Bounds on ground-state correlations in the Hubbard model on the zigzag ladder at n = 1

Spin-½ electrons move on an infinite one-dimensional lattice. The bonds are of two types:
  α (first neighbours): j–(j+1), with t = 1
  β (second neighbours): j–(j+2), with t = −1
Each site has four bonds.

  H = −Σ_bonds t T_ij + Σ_sites U d_i,

with T_ij = Σ_σ (c†_iσ c_jσ + h.c.), n_i = n_i↑ + n_i↓ and d_i = n_i↑ n_i↓. Here U = 8. There is n = 1 electron per site, and e is the ground-state energy per site. What can be proved about ⟨d_0⟩ and ⟨S_0·S_2⟩, with S_i the spin at i, and about other local means, in any ground state averaged over the translations and point symmetries of H?

Bounds and proved ranges are rounded outwards (lower ends down, upper ends up), and a tiny safety margin can shift even round values. Percentages and ratios come from the printed numbers.

Averaging also over spin rotations changes none of the means bounded here. The state's expectation values (moments) have the given density, and obey four more kinds of constraint. Minimizing and maximizing a mean over all symmetric moments that do so is a semidefinite program, whose dual certifies the range.

Positivity: ⟨O†O⟩ ≥ 0 for every O on one bond, and for all linear combinations of the following. Operators are taken from windows: those of radius 0 to 2, counted in bonds, around the site 0 hold 1, 5 and 9 sites. The largest supplies c_i; b_i. That of radius 1 supplies S_i; {n_i, n_i²}; c_i c_i; c†_i c_j; c_i c_j; ñ_i c_j; S_i c_j; c†_i c_j c_j; S_i S_j; S_i c_l; ñ_i c_l. Here a pair i, j is a bond; l is two bonds from i; ñ_i = n_i − 1; b_iσ = (2n_i,−σ − 1)c_iσ. Adjoints and all spin components are included. Positivity is also imposed for all O on the sites 0 1 2 3. These involve 729 moments and give e ≥ −0.546.

Energy: a ground state lies below every trial state. Uncorrelated sites, filled at random so as to minimize just the on-site terms, have energy 0. A Hartree–Fock state in a quadrupled cell (local spins up to 0.46, hardly any net spin) gives e ≤ −0.361. Matrix-product states of bond dimension 16, 40 and 100 give e ≤ −0.419, −0.439 and −0.440. So the moments' energy is held below −0.440.

Stationarity: ⟨[H, O]⟩ = 0 for every number-conserving O. A search among O of low degree gave twelve independent equations with no new moments. Examples follow. We write P_ij = c†_i↑ c†_i↓ c_j↓ c_j↑ + h.c., X_ij = Σ_σ (c†_iσ c_jσ + h.c.) n_i,−σ, Y_ij = Σ_σ (c†_iσ c_jσ + h.c.)(n_i,−σ − n_j,−σ)², S_ij = ½ c†_i σ c_j + h.c. (σ being the Pauli matrices) and R_kij = c†_k↑ c†_k↓ (c_i↓ c_j↑ + c_j↓ c_i↑) + h.c.
O = Σ_σ n_i,−σ c†_iσ c_jσ − h.c., with i = 4, j = 2, gives after merging equivalent terms
  −4⟨d_2⟩ + ⟨X_23⟩ + ⟨n_2 n_4⟩ − 4⟨S_2·S_4⟩ − 2⟨P_24⟩ + 4⟨Y_24⟩ + ⟨X_14⟩ − ⟨X_04⟩ − 0.5⟨n_2 T_34⟩ + 2⟨S_2·S_34⟩ + ⟨R_234⟩ − 0.5⟨n_4 T_25⟩ + 2⟨S_4·S_25⟩ + ⟨R_425⟩ + 0.5⟨n_4 T_26⟩ − 2⟨S_4·S_26⟩ − ⟨R_426⟩ = 0.
Without stationarity, the moments found at the lowest and highest ⟨d_0⟩ make it 1.29 and −1.18.
O = Σ_σ n_i,−σ c†_iσ c_jσ − h.c., with i = 3, j = 2, gives after merging equivalent terms
  4⟨d_2⟩ − ⟨n_2 n_3⟩ + 4⟨S_2·S_3⟩ + 2⟨P_23⟩ − ⟨X_23⟩ + 4⟨Y_23⟩ + ⟨X_13⟩ − ⟨X_03⟩ + 0.5⟨n_1 T_23⟩ − 0.5⟨n_2 T_13⟩ − 2⟨S_1·S_23⟩ + 2⟨S_2·S_13⟩ − ⟨R_123⟩ + ⟨R_213⟩ + 0.5⟨n_3 T_25⟩ − 2⟨S_3·S_25⟩ − ⟨R_325⟩ = 0.
Without stationarity, the moments found at the lowest and highest ⟨d_0⟩ make it −0.59 and 0.60.

Stability: the state is a ground state of H − μN for some chemical potential μ, so ⟨O†[H − μN, O]⟩ ≥ 0. This is imposed for linear combinations of one-site operators from the window of radius 1. Since μ is unknown, they have to conserve N. For Hermitian O it is the sum rule ⟨[O, [H, O]]⟩ ≥ 0:
  O = d_0 gives 2⟨X_01⟩ − 2⟨X_02⟩ ≥ 0;
  O = n_0 gives 2⟨T_01⟩ − 2⟨T_02⟩ ≥ 0.

The table has the proved ranges as constraints are added, and then as some are weakened again.
constraints | ⟨d_0⟩ | ⟨S_0·S_2⟩ | seconds
single bonds and energy | 0.001 to 0.377 | −0.748 to 0.246 | 0.1
positivity and energy | 0.020 to 0.117 | −0.469 to 0.066 | 6
+ stationarity | 0.037 to 0.101 | −0.452 to 0.064 | 5
+ stability | 0.037 to 0.101 | −0.452 to 0.064 | 6
all four, with the mean-field ceiling −0.361 | 0.028 to 0.121 | −0.461 to 0.188 | 6
no energy ceiling | 0.000 to 0.501 | −0.461 to 0.250 | 5
no energy ceiling and no stability | 0.000 to 0.501 | −0.461 to 0.250 | 5
For ⟨d_0⟩, stationarity narrows the range by 34%. With no ceiling it is 7.8 times as wide. For ⟨S_0·S_2⟩, stationarity narrows the range by 3.6%. With no ceiling it is 1.4 times as wide.

With all constraints, the proved ranges are these, beside uncertified values.
mean | bonds apart | proved range | best trial state | mean field
⟨d_0⟩ | 0 | 0.037 to 0.101 | 0.046 | 0.042
⟨T_01⟩ | 1 | 0.111 to 0.627 | 0.283 | 0.239
⟨T_02⟩ | 1 | −0.867 to −0.235 | −0.522 | −0.459
⟨T_03⟩ | 2 | −0.439 to 0.160 | −0.041 | −0.036
⟨T_04⟩ | 2 | −0.307 to 0.449 | 0.010 | 0.000
⟨S_0·S_2⟩ | 1 | −0.452 to 0.064 | −0.327 | −0.228
⟨S_0·S_1⟩ | 1 | −0.344 to 0.069 | −0.093 | −0.010
⟨S_0·S_4⟩ | 2 | −0.552 to 0.224 | 0.109 | 0.208
⟨S_0·S_3⟩ | 2 | −0.396 to 0.219 | 0.067 | 0.00002
⟨n_0 n_1⟩ | 1 | 0.942 to 1.020 | 0.985 | 0.986
⟨n_0 n_2⟩ | 1 | 0.916 to 1.003 | 0.973 | 0.973
⟨n_0 n_4⟩ | 2 | 0.910 to 1.075 | 0.999 | 1.000
⟨n_0 n_3⟩ | 2 | 0.926 to 1.057 | 0.999 | 0.999
⟨P_02⟩ | 1 | −0.006 to 0.073 | 0.026 | 0.026
⟨P_01⟩ | 1 | −0.017 to 0.044 | 0.013 | 0.013
⟨P_03⟩ | 2 | −0.070 to 0.063 | −0.001 | −0.001

The sign of the spin correlation is left open for ⟨S_0·S_2⟩, ⟨S_0·S_1⟩, ⟨S_0·S_4⟩ and ⟨S_0·S_3⟩. The ranges exclude none of the mean-field values. The energy itself is known to 24% of the 0.440 gained over the uncorrelated sites: −0.546 ≤ e ≤ −0.440.